Temple's bound for an electron and 5 charges in a centred flattened tetrahedron

Centre 1 (charge 1) is at (0,0,0); centres 2,3 (charge −0.1) are at height z = 0.84, 2.88 from the z axis, at azimuths 0° and 180°; centres 4,5 (charge −0.1) are at height z = −0.84, 2.88 from the z axis, at azimuths 90° and 270°. They are held fixed. An electron in ℝ³, at distances r₁, …, r₅ from them, has H = −½Δ − 1/r₁ + 0.1/r₂ + 0.1/r₃ + 0.1/r₄ + 0.1/r₅ in atomic units. We enclose its ground energy E from a trial function's mean ⟨H⟩ and variance σ².

Bounds are rounded outwards (lower ones down, upper ones up), and gaps come from the printed numbers. Each basis's ⟨H⟩ and Eckart's numerator are rounded up, and ρ and Eckart's denominator down.

The point group D₂d makes the sites within {2–5} equivalent. The distances, which the sums use unrounded, are
site | to 1 | to 2 | to 3 | to 4 | to 5 | others' charge/distance, summed | ⟨H⟩ in its 1s orbital
1 | 0 | 3 | 3 | 3 | 3 | −0.133 | −0.368
2 | 3 | 0 | 5.76 | 4.41 | 4.41 | 0.271 | –

The ground state has no node, so the group leaves it unchanged, and all trial functions below are invariant too. If ρ is at most the next level of that symmetry, then ⟨(H−E)(H−ρ)⟩ ≥ 0, so E ≥ ⟨H⟩ − σ²/(ρ − ⟨H⟩) once ⟨H⟩ < ρ. Birman–Schwinger with N Sturmian shells on each of the 5 sites and a bounded tail certifies these floors under the first three such levels:
N | lowest | second | third | time
2 | −0.435 | −0.0732 | −0.0556 | 10 ms
4 | −0.387 | −0.0635 | −0.0267 | 20 ms
6 | −0.377 | −0.0609 | −0.0252 | 20 ms
8 | −0.373 | −0.0597 | −0.0246 | 60 ms
12 | −0.371 | −0.0588 | −0.0241 | 0.5 s
13 | −0.3698 | −0.05858 | −0.02394 | 0.8 s
So take ρ = −0.0586.

As a first trial function u, add up
3e^(−0.08r₁²) + 10e^(−0.4r₁²) + 9e^(−2.5r₁²).
With T = −½Δ and V = T − H, normalized u has ⟨T⟩ = 0.396, ⟨V⟩ = 0.754, ‖Tu‖² = 0.648, 2⟨Tu,Vu⟩ = 1.637 and ⟨V²⟩ = 1.315. So ⟨H⟩ is in [−0.359, −0.358] and σ² = ‖Hu‖² − ⟨H⟩² ≈ 0.648 − 1.637 + 1.315 − 0.129, from unrounded integrals, is at most 0.198, which gives E ≥ −0.359 − 0.198/0.2994 ≥ −1.03.

Now give each site Gaussians with exponents 0.02×2.5ʲ, j = 0–31 for s, 1–10 for p, 1–6 for d and 2–4 for f, and keep their combinations of that symmetry; the interval integrals take 3.5 s. Temple uses the Ritz vector, and Lehmann's bound is Temple's maximized over the basis, which grows in j or in angular momentum, whichever gives the smaller σ². The split is the percentage of σ² within 0.12 of a site, from 0.12 to 1.2, and beyond 1.2 (uncertified).
basis | size | ⟨H⟩ | σ² ≤ | split | Temple | Lehmann | its gap/(−E)
s, j≤3 | 8 | −0.3163 | 0.237 | 36/55/9 | −1.236 | −0.408 | 25%
s, j≤6 | 14 | −0.3665 | 0.192 | 86/14/<1 | −0.991 | −0.405 | 10%
s, j≤10 | 22 | −0.3682 | 0.0392 | 99/1/<1 | −0.495 | −0.397 | 7.8%
s, j≤15 | 32 | −0.36822 | 0.00419 | 98/1/1 | −0.3818 | −0.3779 | 2.6%
s, j≤20 | 42 | −0.36822 | 0.000481 | 87/6/7 | −0.3698 | −0.3697 | 0.40%
s, j≤25 | 52 | −0.368229 | 0.000107 | 42/29/29 | −0.36858 | −0.36855 | 0.087%
sp, j≤25 | 72 | −0.368254 | 5.84×10⁻⁵ | 74/8/18 | −0.36845 | −0.36844 | 0.051%
sp, j≤31 | 84 | −0.3682546 | 1.86×10⁻⁵ | 17/26/57 | −0.368315 | −0.368311 | 0.015%
spd, j≤31 | 108 | −0.3682596 | 5.58×10⁻⁶ | 51/14/35 | −0.368278 | −0.368277 | 0.0047%
spdf, j≤31 | 123 | −0.3682598 | 4.33×10⁻⁶ | 64/9/27 | −0.368274 | −0.368274 | 0.0039%
In the last row Temple's bound is 4.33×10⁻⁶/0.310 ≈ 1.4×10⁻⁵ under ⟨H⟩, and beats the Sturmian floor −0.3698.

Raising the top exponent from 191 to 18626 divides σ² by 9.4 and lifts Temple's bound by 0.11, while the unrounded ⟨H⟩ moves by 8×10⁻⁶. A missing cusp costs variance in proportion to (charge × ψ)² at the site. The best ψ has |ψ| = 0.56 at {1} and |ψ| = 0.025 at {2–5}, which, counting every site, predicts shares of 100% and <1%; within 0.12 of the sites, the row s, j≤10 has 100% and <1%. In the row s, j≤3, Lehmann's vector cuts Temple's error, measured from −0.3682598, 22-fold although only 8% of it is the wanted state; 91% is the last row's second Ritz state, at −0.0570.

Leaving out some of the 123 functions moves the two unrounded bounds as follows:
left out | ⟨H⟩ rises by | Lehmann falls by
j>10 | 7.8×10⁻⁶ | 0.024
exponents up to 0.05 | 2.7×10⁻⁵ | 1.8×10⁻⁵
p | 2.6×10⁻⁶ | 3.3×10⁻⁵
d | 3.4×10⁻⁶ | 2.8×10⁻⁵
f | 2.4×10⁻⁷ | 2.8×10⁻⁶
those on {1} | 0.069 | 0.039
those on {2–5} | 4.3×10⁻⁵ | 0.00048

With ρ = −0.0732 from N = 2, Temple's last gap would be 1.5×10⁻⁵ in place of 1.4×10⁻⁵. Lehmann's method with two levels under ρ = −0.024 gives E ≥ −0.368273. Its floor for the second level of this symmetry, with the second Ritz value, puts that level in [−0.0585, −0.0569], which is [0.3097, 0.3114] above E. By Eckart's inequality, at most (⟨H⟩ − E)/(ρ − E) ≤ 1.4×10⁻⁵/0.309 ≤ 4.6×10⁻⁵ of the last Ritz vector's squared norm lies outside the true state. Altogether −0.368273 ≤ E ≤ −0.3682598.